Relaxation rate of a birth–death process with pairwise autocatalysis

A count n = 0, 1, 2, … rises by one at rate b(n) = 6 + 0.5n + 2n(n − 1) (inflow + division + pairwise autocatalysis) and falls by one at rate d(n) = 0.05n(n − 1)(n − 2) + 6 min(n, 6) (three-body loss + service). Bound the generator's gap Δ, with no cut-off on n.

Bounds are rounded outwards (lower ones down, upper ones up), and the constant B in Hardy's inequality is rounded up. Percentages come from the printed bounds.

For any observable f, the differences f(n+1) − f(n) decay under a tridiagonal matrix whose row n is −d(n), a(n) = b(n) + d(n+1), −b(n+1). Constants drop out, so its lowest level is Δ. A positive trial vector with successive ratios v(n) gives Chen's Barta-type bound Δ ≥ inf κ(n), κ = a(n) − d(n)/v(n−1) − b(n+1)v(n).
With v = 1, κ = 0.15n² − 4.15n − 0.5 for n ≥ 6, and runs 5.5, 1.5, −2.2, −5.6, −8.7, −11.5, −20, −22.2, −24.1, −25.7, −27, −28, −28.7, −29.1, …. Its least value is further out, at n = 14, and gives no bound.

From π(n+1)/π(n) = b(n)/d(n+1), the equilibrium π runs 5.3×10⁻⁸, 5.3×10⁻⁸, 2.9×10⁻⁸, 1.7×10⁻⁸, 1.3×10⁻⁸, 1.3×10⁻⁸, 1.5×10⁻⁸, 2.2×10⁻⁸, 4.0×10⁻⁸, 7.9×10⁻⁸, 1.7×10⁻⁷, 3.8×10⁻⁷, 8.6×10⁻⁷, 1.9×10⁻⁶, 4.3×10⁻⁶, 9.5×10⁻⁶, 0.000020, 0.000041, 0.000082, 0.00016, 0.00029, 0.00052, …, with median 40 and peaks at 1 and 39. Hardy's inequality gives Δ ≥ 1/(4B), where B is the largest product of a tail's probability and the resistance Σ1/(πb) between it and the median. From the unrounded π, the largest on each side are 1.35×10⁻⁷ × 1.18×10⁷ for n ≤ 2 and 0.229 × 0.0257 for n ≥ 45. So Δ ≥ 1/(4 × 1.6) ≥ 0.156.

To force κ ≥ x, take p(n) = b(n+1)v(n) from the pivots p(n) = a(n) − x − b(n)d(n)/p(n−1):
n | b | d | a | p at x = 0.48, rounded down | at 0.49, up
0 | 6 | 0 | 12 | 11.52 | 11.51
1 | 6.5 | 6 | 18.5 | 14.634 | 14.622
2 | 11 | 12 | 29.3 | 19.799 | 19.783
3 | 19.5 | 18.3 | 44.7 | 26.196 | 26.172
4 | 32 | 25.2 | 65 | 33.736 | 33.699
5 | 48.5 | 33 | 90.5 | 42.578 | 42.517
6 | 69 | 42 | 115.5 | 46.956 | 46.85
7 | 93.5 | 46.5 | 146.3 | 53.227 | 53.009
8 | 122 | 52.8 | 183.2 | 61.698 | 61.192
9 | 154.5 | 61.2 | 226.5 | 72.767 | 71.49
10 | 191 | 72 | 276.5 | 87.033 | 83.648
11 | 231.5 | 85.5 | 333.5 | 105.59 | 96.385
12 | 276 | 102 | 397.8 | 130.7 | 105.24
13 | 324.5 | 121.8 | 469.7 | 166.81 | 93.649
14 | 377 | 145.2 | 549.5 | 220.85 | −35.517
15 | 433.5 | 172.5 | 637.5 | 298.42 | –
16 | 494 | 204 | 734 | 395.82 | –
17 | 558.5 | 240 | 839.3 | 500.18 | –
18 | 627 | 280.8 | 953.7 | 601.22 | –
19 | 699.5 | 326.7 | 1077.5 | 696.91 | –
20 | 776 | 378 | 1211 | 789.62 | –
21 | 856.5 | 435 | 1354.5 | 882.17 | –
22 | 941 | 498 | 1508.3 | 976.6 | –
23 | 1029.5 | 567.3 | 1672.7 | 1074.1 | –
24 | 1122 | 643.2 | 1848 | 1175.6 | –
25 | 1218.5 | 726 | 2034.5 | 1281.5 | –
26 | 1319 | 816 | 2232.5 | 1392.1 | –
27 | 1423.5 | 913.5 | 2442.3 | 1507.7 | –
28 | 1532 | 1018.8 | 2664.2 | 1628.4 | –
29 | 1644.5 | 1132.2 | 2898.5 | 1754.6 | –
30 | 1761 | 1254 | 3145.5 | 1886.4 | –
31 | 1881.5 | 1384.5 | 3405.5 | – | –
As p(30) ≥ b(31), continue with v = 1. Then κ(31 + j) − 0.48 ≥ 0.15j² + 5.15j + 14.52 ≥ 0, so Δ ≥ 0.48. The pivot −35.517 shows that a finite block has a level at or below 0.49, so Δ ≤ 0.49.

The same two tests, with x optimized:
pivots kept | tail v | Δ ≥ | Δ ≤ | width over the best upper bound | seconds
4 | 1 | none | 4.72 | – | 0.04
8 | 1 | none | 1.41 | – | 0.04
12 | 1 | none | 0.539 | – | 0.04
15 | 1 | none | 0.4890 | – | 0.05
19 | 1 | none | 0.4842 | – | 0.05
23 | 1 | none | 0.4840 | – | 0.05
27 | 1 | none | 0.4840 | – | 0.05

So 0.48 ≤ Δ ≤ 0.4840, a width of 0.83% of the upper bound. Hardy reaches 32% of that bound. The test function n has ⟨b⟩/Var n ≈ 3199/41.1, about 161 times that bound (uncertified).